Temple and Schur bounds for Cu₄ as a triangle with a dangling site

All 4 sites are Cu²⁺ (s = 1/2). H = Σ J Sᵢ·Sⱼ over 4 bonds (model values, cm⁻¹):
J = 100 on 1–2
J = 40 on 2–3, 3–4
J = 20 on 1–3
Bound E(S), the lowest energy of total spin S, and find the ground state's spin.

Bounds are rounded outwards (lower ones down, upper ones up), and the squared elements w and the terms of Schur's sum are rounded up. Errors and differences come from the printed numbers.

With S(…) summing spins, H is H₀ = 100 S₁·S₂ + 40 S(1,2,4)·S₃ plus V = −20 S₁·S₃. If S(1,2) and S(1,2,4) have spins a and b, H₀ has Kambe's levels ε = 50 a(a+1) − 20 b(b+1) + 20 S(S+1) − 90. Also −20 S₁·S₃ ≥ −20×(1/2)×(1/2) = −5.

By Weyl, a sector's nth level is at least its nth ε − 5; ρ is this bound for n = 2. Its first Kambe state has ⟨H⟩ = η ≥ E, where each bond of V adds J × projection factors × the dot product of the groups it joins. V's squared elements w to other states follow from 6j symbols, and only nonzero ones are listed. Temple gives E ≥ η − Σw/(ρ − η) if η < ρ. The Schur complement gives E ≥ L if L < ρ and Σ w/(ε − 5 − L) ≤ η − L.

S = 1, 3 multiplets: (a, b) = (0, 1/2) at ε = −65, (1, 3/2) at −25, (1, 1/2) at 35.
  η = −65 + 0 = −65, and ρ = −30.
  To (1, 3/2) at −25: w = 20²×1/6 < 66.67
  To (1, 1/2) at 35: w = 20²×1/48 < 8.334
  Temple: E ≥ −65 − 75.004/35 ≥ −67.15.
  Schur: L = −66.9 works, as 66.67/36.9 + 8.334/96.9 ≤ 1.807 + 0.087 = 1.894 ≤ 1.9.

S = 0, 2 multiplets: (a, b) = (0, 1/2) at ε = −105, (1, 1/2) at −5.
  η = −105 + 0 = −105, and ρ = −10.
  To (1, 1/2) at −5: w = 20²×3/16 = 75
  Temple: E ≥ −105 − 75/95 ≥ −105.79.
  Schur: L = −105.79 works, as 75/95.79 ≤ 0.783 ≤ 0.79.

Diagonalization certifies −66.38658 ≤ E(1) ≤ −66.38657. Errors from that upper end, relative to η − E ≈ −65 + 66.38657 = 1.38657, with Schur and Ritz keeping the lowest Kambe states exactly:
  Weyl: ≥ −70 (261%)
  Temple: ≥ −67.15 (55%)
  1 state: ≥ −66.9 (37%), ≤ −65 (100%)
  2 states: ≥ −66.38735 (0.056%), ≤ −66.342 (3.2%)
Second-order perturbation theory, −65 − 66.67/40 − 8.334/100 ≈ −66.75, is too low by 26% of η − E.

For other spins Weyl gives E(2) ≥ 50 from (1, 3/2). So S = 0 is lowest, by between −66.38658 + 105 = 38.61342 and −66.38657 + 105.79 = 39.40343 cm⁻¹.